Weighted cluster bounds for the Hubbard model on the anisotropic triangular lattice at n = 8/5

Spin-½ electrons move on an infinite two-dimensional lattice. The bond vectors, in the lattice basis, are of two types:
  α (sides): (1,0), (0,1), with t = 1
  β (one diagonal): (1,1), with t = 0.5
Each site has six bonds.

  H = −Σ_bonds t T_ij + Σ_sites U d_i,

with T_ij = Σ_σ (c†_iσ c_jσ + h.c.), n_i = n_i↑ + n_i↓ and d_i = n_i↑ n_i↓. Here U = 5. There are n = 8/5 electrons per site, and e is the ground-state energy per site. How well do clusters of 2 to 8 sites, and stars, bound e from below?

Bounds are rounded outwards (lower ones down, upper ones up), and levels are rounded down unless marked “about”. Unless stated otherwise, gaps and percentages come from the printed numbers.

Single bonds. Sharing each site's terms equally among its bonds writes H − μ Σ n_i, with μ = 8.8, as a sum of two-site operators h.
  α, 2 per cell: h = −T_12 + (5/6)(d_1 + d_2) − (22/15)(n_1 + n_2). Its covalent and even ionic singlets form [[−44/15, −2], [−2, −2.1]]. With N = 0 to 4 electrons the lowest levels are 0, −37/15, −151/60 − (1/12)√601 ≥ −4.5597, −137/30 and −4.2.
  β, 1 per cell: h = −0.5 T_12 + (5/6)(d_1 + d_2) − (22/15)(n_1 + n_2). Its covalent and even ionic singlets form [[−44/15, −1], [−1, −2.1]]. The levels are 0, −59/30, −3.6, −61/15 and −4.2.
A cell has ⟨Σ n_i⟩ = 1.6, so e ≥ 2 × (−4.5667) − 4.2 + 8.8 × 1.6 = 0.7466.

Stars. Give each site its own terms, with μ = 6, and half of each of its bonds. Its neighbours then enter through a single orbital 2, with hopping ½√(Σt²).
  Σt² = 4 × 1² + 2 × 0.5², so h = −√1.125 T_12 + 5 d_1 − 6 n_1, with lowest levels 0, −3 − 2.25√2 ≥ −6.1820, −8.1807, −6.5 − 0.25√22 ≥ −7.6727 and −7 for N = 0 to 4.
So e ≥ −8.1807 + 6 × 1.6 = 1.4193.

Upper bounds come from trial states. Uncorrelated sites, filled at random so as to minimize just the on-site terms, have energy 3. A Hartree–Fock state in a quadrupled cell (local spins up to 0.09, hardly any net spin) gives e ≤ 2.1966. Separate strips holding 5/6 of the bonds, in matrix-product states of bond dimension 120, give e ≤ 2.1780. A gap is the distance from a lower bound to 2.1780, relative to the energy 3 − 2.1780 = 0.8220 gained over the uncorrelated sites.

Anderson's clusters. Averaging a ground state over the lattice's symmetries keeps its energy and gives equivalent terms equal means. So if a cluster operator h has the same total coefficient, for each type of term, as one cell of H − μ Σ n_i, then e − 1.6μ = ⟨h⟩, which is at least the lowest level λ of h over all sectors of particle number and Sᶻ. Each bound has its own best μ, and a cluster's means refer to a mixture of the lowest states of h with the right density. The table gives the lower bound on e when each total is shared equally, and when the shares are optimized. Sites are named by position, so 10 is the site at (1,0).
row | sites | shape | bonds | largest sector | equal weights | optimized | gap | seconds
(a) | 00 01 11 | triangle | 2α 1β | 9 | 1.6799 | 1.8143 | 44% | <0.1
(b) | 00 01 10 11 | two triangles | 4α 1β | 36 | 1.8627 | 1.8942 | 35% | <0.1
(c) | 00 01 02 11 12 | three triangles | 5α 2β | 100 | 1.7639 | 1.8960 | 34% | 0.2
(d) | 00 01 02 10 11 12 | four triangles | 7α 2β | 400 | 1.8853 | 1.9150 | 32% | 0.3
(e) | 00 01 10 11 12 21 | four triangles | 6α 3β | 400 | 1.7479 | 1.9192 | 31% | 0.3
(f) | 00 01 10 11 12 21 22 | six triangles | 8α 4β | 1225 | 1.8413 | 1.9221 | 31% | 1
(g) | 00 01 02 10 11 12 21 22 | seven triangles | 10α 4β | 4900 | 1.8674 | 1.9354 | 30% | 8
With equal weights (c), (e), (f) and (g) each lose to some smaller cluster. Optimized, (b) with 4 sites beats every equal-weight row.

Number the sites as listed, from 1. Row (a) has bonds α 12 23, β 13. Its optimized weights, at μ = 7.58, round to
  h = −2(T_12 + T_23)/2 − 0.5 T_13 + 3.69(d_1 + d_3)/2 + 1.31 d_2 − 4.69(n_1 + n_3)/2 − 2.89 n_2.
With 0, 1, 2, … electrons the lowest levels are about 0.00, −4.28, −8.10, −9.57, −10.314, −10.314, −10.16. The proved minimum gives e ≥ −10.3137 + 7.58 × 1.6 = 1.8143.

Row (d) has bonds α 12 14 23 25 36 45 56, β 15 26. Its optimized weights, at μ = 7.11, round to
  h = −0.56(T_12 + T_56)/2 − 0.41(T_14 + T_36)/2 − 0.52(T_23 + T_45)/2 − 0.51 T_25 − 0.5(T_15 + T_26)/2 + 0.64(d_1 + d_6)/2 + 2.8(d_2 + d_5)/2 + 1.56(d_3 + d_4)/2 − 1.07(n_1 + n_6)/2 − 3.94(n_2 + n_5)/2 − 2.1(n_3 + n_4)/2.
The levels are about 0.00, −2.67, −4.95, −6.19, −7.32, −8.03, −8.59, −9.02, −9.38, −9.462, −9.461, −9.39, −9.22. The proved minimum gives e ≥ −9.4617 + 7.11 × 1.6 = 1.9143. A separate certificate, not shown, has less rounded coefficients, and its own minimum over all particle numbers gives 1.9150.

Row (e) has bonds α 12 13 24 34 45 46, β 14 25 36. Its optimized weights, at μ = 7.06, round to
  h = −0.15(T_12 + T_13)/2 − (T_24 + T_34)/2 − 0.85(T_45 + T_46)/2 − 0.07 T_14 − 0.43(T_25 + T_36)/2 + 0.12 d_1 + 1.03(d_2 + d_3)/2 + 3.35 d_4 + 0.5(d_5 + d_6)/2 − 0.18 n_1 − 1.59(n_2 + n_3)/2 − 4.42 n_4 − 0.87(n_5 + n_6)/2.
The levels are about 0.00, −4.65, −6.88, −7.74, −8.47, −8.79, −9.06, −9.24, −9.353, −9.378, −9.377, −9.339, −9.12. The proved minimum gives e ≥ −9.3785 + 7.06 × 1.6 = 1.9175. A separate certificate with less rounded coefficients gives 1.9192.

Row (f) has bonds α 12 13 24 34 45 46 57 67, β 14 25 36 47. In its certificate, at μ = 7.13, h is the sum over rows of the coefficient times the average of the operators.
operators | equal share | mean at equal shares (uncertified) | optimized coefficient, rounded
T_ij on α bonds, total −2:
  T_12, T_13, T_57, T_67 | 1/2 | 0.68 | −0.21
  T_24, T_34, T_45, T_46 | 1/2 | 0.70 | −1.79
T_ij on β bonds, total −0.5:
  T_14, T_47 | 1/2 | −0.48 | −0.11
  T_25, T_36 | 1/2 | −0.17 | −0.39
d_i, total 5:
  d_1, d_7 | 2/7 | 0.65 | 0.12
  d_2, d_3, d_5, d_6 | 4/7 | 0.63 | 1.79
  d_4 | 1/7 | 0.45 | 3.09
n_i, total −7.13:
  n_1, n_7 | 2/7 | 1.65 | −0.22
  n_2, n_3, n_5, n_6 | 4/7 | 1.62 | −2.76
  n_4 | 1/7 | 1.41 | −4.15
The levels are about 0.00, −4.38, −6.56, −7.42, −8.20, −8.59, −8.97, −9.14, −9.29, −9.39, −9.471, −9.486, −9.486, −9.460, −9.26. The proved minimum gives e ≥ −9.4862 + 7.13 × 1.6 = 1.9218. A separate certificate with less rounded coefficients gives 1.9221. Equal weights let ⟨T_25⟩ exceed ⟨T_14⟩ by 0.31, and the optimum brings both to about −0.36.

Reweighting (f) gains 0.0808, or 24% of its gap at equal weights. By the unrounded bounds of separate runs, reweighting only T_ij gives 51% of that gain, only d_i gives 21% and only n_i gives 21%. Reweighting all but T_ij gives 22%, all but d_i gives 77% and all but n_i gives 70%.

The gap 0.2559 of (f) splits among the terms of H by the difference of their uncertified means:
term | coefficient per site | mean in the bound | in the best trial state | part of the gap
T_ij on α bonds | −2 | 0.65843 | 0.47642 | 0.364
T_ij on β bonds | −0.5 | −0.35843 | −0.15857 | −0.100
d_i | 5 | 0.61196 | 0.61031 | −0.008

Result: 1.9354 ≤ e ≤ 2.1780, a gap of 30%. The lower bound comes from row (g), by a separate certificate that is not shown. The best mean-field energy found, 2.1966, is too high by 0.0186 to 0.2612.